Weighted Anderson clusters for the spin-1 Heisenberg bond-alternating chain with three-site exchange

Each cell n ∈ ℤ has spins aₙ and bₙ of length 1 (ħ = 1), and

H = Σₙ [aₙ·bₙ + 0.5 bₙ·aₙ₊₁ − 0.1 ({aₙ·bₙ, bₙ·aₙ₊₁} + {bₙ·aₙ₊₁, aₙ₊₁·bₙ₊₁})],

where braces are an anticommutator. Bound the ground-state energy per cell, e, by sharing each coupling among its copies in a finite cluster, equally and then optimally.

Gaps come from the printed, rounded bounds.

If the translates of K add up to H, then e is at least K's lowest level. All bounds are verified and rounded outwards. On the consecutive sites a₁, b₁, a₂, b₂ (written a₁…b₂), equal shares give

K = (1/2) (a₁·b₁ + a₂·b₂ + b₁·a₂) − (1/10) ({a₁·b₁, b₁·a₂} + {b₁·a₂, a₂·b₂}).

For total spin 0, with a₁ + b₁ of length 0, 1 or 2, the matrix is [[−2, 11√3/15, 0], [11√3/15, −29/20, √15/12], [0, √15/12, 17/20]]. The sectors of K begin at −3.0352 for total spin 0 (3 multiplets), −2.757 for 1 (6), −1.667 for 2 (6), −0.083 for 3 (3) and 1.1 for 4 (1). The lowest is a root of 500λ³ + 1300λ² − 875λ − 651. So e ≥ −3.036.

On a₁…a₃, equal shares give

K = (1/2) (a₁·b₁ + a₂·b₂) + (1/4) (b₁·a₂ + b₂·a₃) − (1/20) ({a₁·b₁, b₁·a₂} + {a₂·b₂, b₂·a₃}) − (1/10) {b₁·a₂, a₂·b₂}.

The lowest sectors of K begin at −2.677 for total spin 0 (6 multiplets), −2.90002 for 1 (15), −2.163 for 2 (15) and −1.111 for 3 (10). So e ≥ −2.901.

The lowest multiplet has ⟨a₁·b₁⟩ = −1.59 and ⟨a₂·b₂⟩ = −1.51; ⟨b₁·a₂⟩ = −1.27 and ⟨b₂·a₃⟩ = −1.36; ⟨{a₁·b₁, b₁·a₂}⟩ = 3.48 and ⟨{a₂·b₂, b₂·a₃}⟩ = 3.59. To first order, moving part of a positive coupling to a copy with a higher mean, or of a negative coupling to a copy with a lower mean, raises the level. Optimizing and rounding gives

K = 0.35 a₁·b₁ + 0.65 a₂·b₂ + 0.3 b₁·a₂ + 0.2 b₂·a₃ − 0.05 {a₁·b₁, b₁·a₂} − 0.05 {a₂·b₂, b₂·a₃} − 0.1 {b₁·a₂, a₂·b₂}.

The lowest sectors of K begin at −2.706 for total spin 0, −2.8922 for 1, −2.271 for 2 and −1.384 for 3. So e ≥ −2.893.

Matrix-product states of bond dimension χ give e ≤ −2.719 (χ = 2), −2.772 (χ = 4) and −2.819 (χ = 8 to 48). For 7 of the 12 clusters tried, picked by their results, the table has the lower bound with equal shares, that level's total spin, and the bound with optimized shares. A gap is the distance to −2.819 as a fraction of |e| ≈ 2.819.

cluster | spins | states | equal shares | total spin | gap | optimized | gap | time
a₁…b₂ | 4 | 81 | −3.036 | 0 | 7.7% | −3.036 | 7.7% | 0.01 s
a₁…a₃ | 5 | 243 | −2.901 | 1 | 2.9% | −2.893 | 2.6% | 0.04 s
a₁…b₃ | 6 | 729 | −2.920 | 0 | 3.6% | −2.892 | 2.6% | 0.1 s
a₁…a₄ | 7 | 2187 | −2.870 | 1 | 1.8% | −2.852 | 1.2% | 0.2 s
a₁…b₄ | 8 | 6561 | −2.880 | 0 | 2.2% | −2.851 | 1.1% | 2 s
b₁…a₅ | 8 | 6561 | −2.874 | 0 | 2.0% | −2.851 | 1.1% | 2 s
a₁…a₅ | 9 | 19683 | −2.855 | 1 | 1.3% | −2.836 | 0.60% | 2 s

So −2.836 ≤ e ≤ −2.819. The lower bound comes from the row a₁…a₅, whose shares are listed below. Optimized, a₁…a₄ already beats the −2.855 of nine spins with equal shares. On a₁…a₄ optimizing gains 0.018. With the rest kept equal, reweighting aₙ·bₙ alone recovers 56% of the unrounded gain; bₙ·aₙ₊₁ alone, 34%; {aₙ·bₙ, bₙ·aₙ₊₁} and {bₙ·aₙ₊₁, aₙ₊₁·bₙ₊₁} alone, 38% (separate gains need not add up).

On a₁…a₅, the rounded shares below, listed from left to right, prove e ≥ −2.836. At the optimum, some state of the lowest level gives all copies of a term one mean. The means are uncertified.

term | copies' means at equal shares | new shares | common mean at the optimum | trial state
aₙ·bₙ | −1.62, −1.49, −1.48, −1.49 | 0.09, 0.33, 0.39, 0.19 | −1.497 | −1.474
bₙ·aₙ₊₁ | −1.24, −1.28, −1.29, −1.40 | 0.11, 0.19, 0.15, 0.05 | −1.298 | −1.307
{aₙ·bₙ, bₙ·aₙ₊₁} | 3.42, 3.39, 3.40, 3.67 | −0.01, −0.05, −0.03, −0.01 | 3.445 | 3.460
{bₙ·aₙ₊₁, aₙ₊₁·bₙ₊₁} | 3.27, 3.38, 3.41 | −0.03, −0.04, −0.03 | 3.445 | 3.460

Periodic rings have the uncertified energies per cell −2.8918 for 3 cells (below [−2.836, −2.819]), −2.8505 for 4 (below) and −2.8344 for 5 (inside).

With coupling J on {aₙ·bₙ, bₙ·aₙ₊₁} and {bₙ·aₙ₊₁, aₙ₊₁·bₙ₊₁}, the cluster a₁…a₃ has these rounded best shares. The upper bounds use χ ≤ 16.

J | equal-share bound | shares of aₙ·bₙ | bₙ·aₙ₊₁ | {aₙ·bₙ, bₙ·aₙ₊₁} | e ≥ | e ≤
−0.05 | −2.565 | 0.3, 0.7 | 0.3, 0.2 | −0.025, −0.025 | −2.550 | −2.479
−0.15 | −3.252 | 0.38, 0.62 | 0.26, 0.24 | −0.08, −0.07 | −3.248 | −3.168
−0.2 | −3.611 | 0.4, 0.6 | 0.25, 0.25 | −0.1, −0.1 | −3.609 | −3.522
−0.3 | −4.340 | 0.42, 0.58 | 0.22, 0.28 | −0.16, −0.14 | −4.339 | −4.235